Staging in an intercalation compound, with V₃, V₄, V₅ and μ

Each gallery of an infinite layered host is empty or full, n = 0 or 1, and full galleries must be at least 3 apart. The energy is the sum over i of w = V₃nᵢ₋₃nᵢ + V₄nᵢ₋₄nᵢ + V₅nᵢ₋₅nᵢ − μnᵢ. Bound the least energy per gallery, E₀, over all sequences, for (V₃, V₄, V₅, μ) = (4, 3, 1, 6), (3, 1, −1, 9) and (1, 2, −3, 7).

A sequence is a walk v → v′ on 9 states, the last five symbols, and w(x) is the cost of appending x, with × if that is forbidden. For any function u, u(v′) − u(v) telescopes, so E₀ ≥ min [w + u(v′) − u(v)] over all steps. Any cycle's mean cost is an upper bound, and the best u reaches the minimum mean cycle.

For (4, 3, 1, 6), no step is cheaper than appending 1 to 00000, so E₀ ≥ −6. Howard's policy iteration chooses one step p from each state, at first the cheapest. It keeps the best cycle, reroutes the states that miss it, and solves u(v) = w − (cycle mean) + u(v′) along p. The next round takes the steps of least w + u(v′). The table gives each round's p, after rerouting, and its u.

v | w(0) | w(1) | p₁ | u₁ | p₂ | u₂
00000 | 0 | −6 | 1 | −4 | 1 | 0
00001 | 0 | × | 0 | 4/3 | 0 | 5
00010 | 0 | × | 0 | 2/3 | 0 | 4
00100 | 0 | −2 | 1 | 0 | 0 | 3
01000 | 0 | −3 | 1 | −1 | 0 | 2
01001 | 0 | × | 0 | 4/3 | 0 | 5
10000 | 0 | −5 | 1 | −3 | 0 | 1
10001 | 0 | × | 0 | 4/3 | 0 | 5
10010 | 0 | × | 0 | 2/3 | 0 | 4

Gaps are relative to the full range of the energy per gallery, from the minimum to the maximum mean cycle, 1.
Round 1: repeating (100) gives E₀ ≤ −2/3. The worst step, 01000 → 10000, gives E₀ ≥ −3 + 1 = −2, a gap of 133%.
Round 2: repeating (100000) gives E₀ ≤ −1. Take u = u₂. Then no excess Δ = w + u(v′) − u(v) + 1 is negative:

v | u | Δ(0) | Δ(1)
00000 | 0 | 1 | 0
00001 | 5 | 0 | ×
00010 | 4 | 0 | ×
00100 | 3 | 0 | 1
01000 | 2 | 0 | 1
01001 | 5 | 0 | ×
10000 | 1 | 0 | 0
10001 | 5 | 0 | ×
10010 | 4 | 0 | ×

Δ vanishes along 00001 → 00010 → 00100 → 01000 → 10000 → 00001, which repeats (00001), which is stage 5, so E₀ = (V₅ − μ)/5 = −1. Other cycles, such as (000001), have no excess either. In all, 7 steps on 6 states lie on such cycles. The largest eigenvalue of their adjacency matrix is the root 1.1347 of x⁶ − x − 1, whose logarithm, 0.126, is the residual entropy per gallery. Now vary μ alone. As E₀ is concave, certificates at the crossings and limits (not shown) prove the whole table.

a ground state | E₀ | range
(0) | 0 | μ ≤ 0
(000001) | −μ/6 | 0 ≤ μ ≤ 6
(00001) | (1 − μ)/5 | 6 ≤ μ ≤ 17/2
(001) | (4 − μ)/3 | μ ≥ 17/2

For (3, 1, −1, 9), no step is cheaper than appending 1 to 10000, so E₀ ≥ −1 − 9 = −10.

v | w(0) | w(1) | p₁ | u₁
00000 | 0 | −9 | 1 | −3
00001 | 0 | × | 0 | 4
00010 | 0 | × | 0 | 2
00100 | 0 | −6 | 1 | 0
01000 | 0 | −8 | 1 | −2
01001 | 0 | × | 0 | 4
10000 | 0 | −10 | 1 | −4
10001 | 0 | × | 0 | 4
10010 | 0 | × | 0 | 2

Round 1: repeating (100) gives E₀ ≤ −2. Take u = u₁. Then no excess Δ = w + u(v′) − u(v) + 2 is negative:

v | u | Δ(0) | Δ(1)
00000 | −3 | 2 | 0
00001 | 4 | 0 | ×
00010 | 2 | 0 | ×
00100 | 0 | 0 | 0
01000 | −2 | 0 | 0
01001 | 4 | 0 | ×
10000 | −4 | 3 | 0
10001 | 4 | 0 | ×
10010 | 2 | 0 | ×

Δ vanishes along 01001 → 10010 → 00100 → 01001, which repeats (001), which is stage 3, so E₀ = (V₃ − μ)/3 = −2. Other cycles, such as (0001) and (00001), have no excess either. In all, 10 steps on 8 states lie on such cycles. The largest eigenvalue of their adjacency matrix is the root 1.3247 of x³ − x − 1, whose logarithm, 0.281, is the residual entropy per gallery. Now vary μ alone.

a ground state | E₀ | range
(0) | 0 | μ ≤ −1
(00001) | (−1 − μ)/5 | −1 ≤ μ ≤ 9
(001) | (3 − μ)/3 | μ ≥ 9

For (1, 2, −3, 7), no step is cheaper than appending 1 to 10000, so E₀ ≥ −3 − 7 = −10.

v | w(0) | w(1) | p₁ | u₁ | p₂ | u₂
00000 | 0 | −7 | 1 | −1 | 1 | −1
00001 | 0 | × | 0 | 4 | 0 | 4
00010 | 0 | × | 0 | 2 | 0 | 2
00100 | 0 | −6 | 1 | 0 | 1 | 0
01000 | 0 | −5 | 1 | 1 | 0 | −2
01001 | 0 | × | 0 | 4 | 0 | 4
10000 | 0 | −10 | 1 | −4 | 1 | −4
10001 | 0 | × | 0 | 4 | 0 | 4
10010 | 0 | × | 0 | 2 | 0 | 2

Gaps are relative to the full range, 2.
Round 1: repeating (100) gives E₀ ≤ −2. The worst step, 01000 → 10000, gives E₀ ≥ −4 − 1 = −5, a gap of 150%.
Round 2: repeating (100) gives E₀ ≤ −2. Take u = u₂. Then no excess Δ = w + u(v′) − u(v) + 2 is negative:

v | u | Δ(0) | Δ(1)
00000 | −1 | 2 | 0
00001 | 4 | 0 | ×
00010 | 2 | 0 | ×
00100 | 0 | 0 | 0
01000 | −2 | 0 | 3
01001 | 4 | 0 | ×
10000 | −4 | 5 | 0
10001 | 4 | 0 | ×
10010 | 2 | 0 | ×

Δ vanishes along 01001 → 10010 → 00100 → 01001, which repeats (001), which is stage 3, so E₀ = (V₃ − μ)/3 = −2. Other cycles, such as (00001), have no excess either. In all, 8 steps on 7 states lie on such cycles. The largest eigenvalue of their adjacency matrix is the root 1.1939 of x⁵ − x² − 1, whose logarithm, 0.177, is the residual entropy per gallery. Now vary μ alone.

a ground state | E₀ | range
(0) | 0 | μ ≤ −3
(00001) | (−3 − μ)/5 | −3 ≤ μ ≤ 7
(001) | (1 − μ)/3 | μ ≥ 7